Free energy of the three-state Potts model with couplings of both signs on the square lattice with second neighbours

The infinite square lattice with second neighbours has a site at each integer (x,y). Sites that differ by (1,0) or (0,1) share a bond of type 1, and those that differ by (1,−1) or (1,1) share a bond of type 2. Each site has one of the colours a, b, c, and δᵢⱼ is 1 for equal colours and 0 otherwise. The Boltzmann weight has a factor (1/5)^δᵢⱼ for each bond of type 1 and (3/2)^δᵢⱼ for each bond of type 2. Bound κ = lim Z^(1/N), where Z sums these weights on a rectangle of N sites with free boundaries. The free energy per site is −kT ln κ.

Bounds are rounded outwards (lower ones down, upper ones up). Gaps and percentages come from the printed numbers.

Let λₙ and μₙ be the growth factors of Z per row on an open strip and on a cylinder, with rows of n sites. Building Z column by column instead uses a matrix S that is symmetric, because the weights are mirror symmetric. Rayleigh's principle for S, with half of a strip as trial vector, gives κ^(n−m) ≥ λₙ/λₘ for odd m < n, and tr Sⁿ gives κⁿ ≤ μₙ for even n (Calkin–Wilf).

Each growth factor is the top eigenvalue of a transfer matrix T. Rows equivalent under spatial symmetry or any permutation of the states form one class. Entry (i, j) sums the weights of all rows of class j that can follow one of class i.

Strip of 1, on a alone: λ₁ = 11/5.
Strip of 2, on aa, ab: 500T = [209 1600; 160 2845], so λ₂ = (1527 + 14√10169)/500 ≈ 5.8776.
Cylinder of 2, joined both ways round, on aa, ab: 10000T = [881 38000; 760 100025] has the characteristic factor x² − 100906x + 59242025, so μ₂ ≈ 10.032.
Strip of 3, on aaa, aab, aba, abc: 50000T = [4081 57400 154000 105000; 2870 81480 159250 231000; 3080 63700 490525 371500; 2100 92400 371500 280400] maps (5, 7, 15, 12) to (3992205, 5745460, 12277175, 9594600), so 3992205/5 ≤ 50000λ₃ ≤ 5745460/7. Numerically, λ₃ ≈ 16.233.
Cylinder of 3, on aaa, aab, abc: 1000000T = [16729 1983000 2700000; 13220 3525100 7770000; 10800 4662000 8108000] maps (16, 39, 44) to (196404664, 479570420, 538742800), so 538742800/44 ≤ 1000000μ₃ ≤ 479570420/39. Numerically, μ₃ ≈ 12.261.

Each eigenvalue lies between a Rayleigh quotient and the largest ratio (Tv)ᵢ/vᵢ of a positive vector (Collatz–Wielandt), and what follows uses those enclosures unrounded, or the exact values. The table takes the best m, and gives the least gap so far in ln κ over the estimated entropy, Δ ≈ 0.49 per site.
n | m | κ ≥ | κ ≤ | gap/Δ | time
2 | 1 | 2.6716 | 3.1673 | 35% | <0.01 s
3 | 1 | 2.7163 | – | 31% | <0.01 s
4 | 3 | 2.7876 | 2.9051 | 8.4% | <0.01 s
5 | 3 | 2.7929 | – | 8.0% | <0.01 s
6 | 5 | 2.8038 | 2.8553 | 3.7% | 0.02 s
7 | 5 | 2.8054 | – | 3.6% | 0.01 s
8 | 7 | 2.8090 | 2.8377 | 2.1% | 0.1 s
9 | 7 | 2.8096 | – | 2.0% | 0.1 s
10 | 9 | 2.8112 | 2.8295 | 1.3% | 1 s
11 | 9 | 2.8115 | – | 1.3% | 1 s
12 | 11 | 2.8123 | 2.8250 | 0.92% | 14 s

Parity matters here: μ₃^(1/3) = 2.306 is below κ.

Altogether 1.0340 ≤ ln κ ≤ 1.0386. Averaging each interaction independently, like Pauling, gives κ ≈ 3 × (11/15)² × 49/36 = 2.1959, whose logarithm lies 50% of Δ below the lower bound.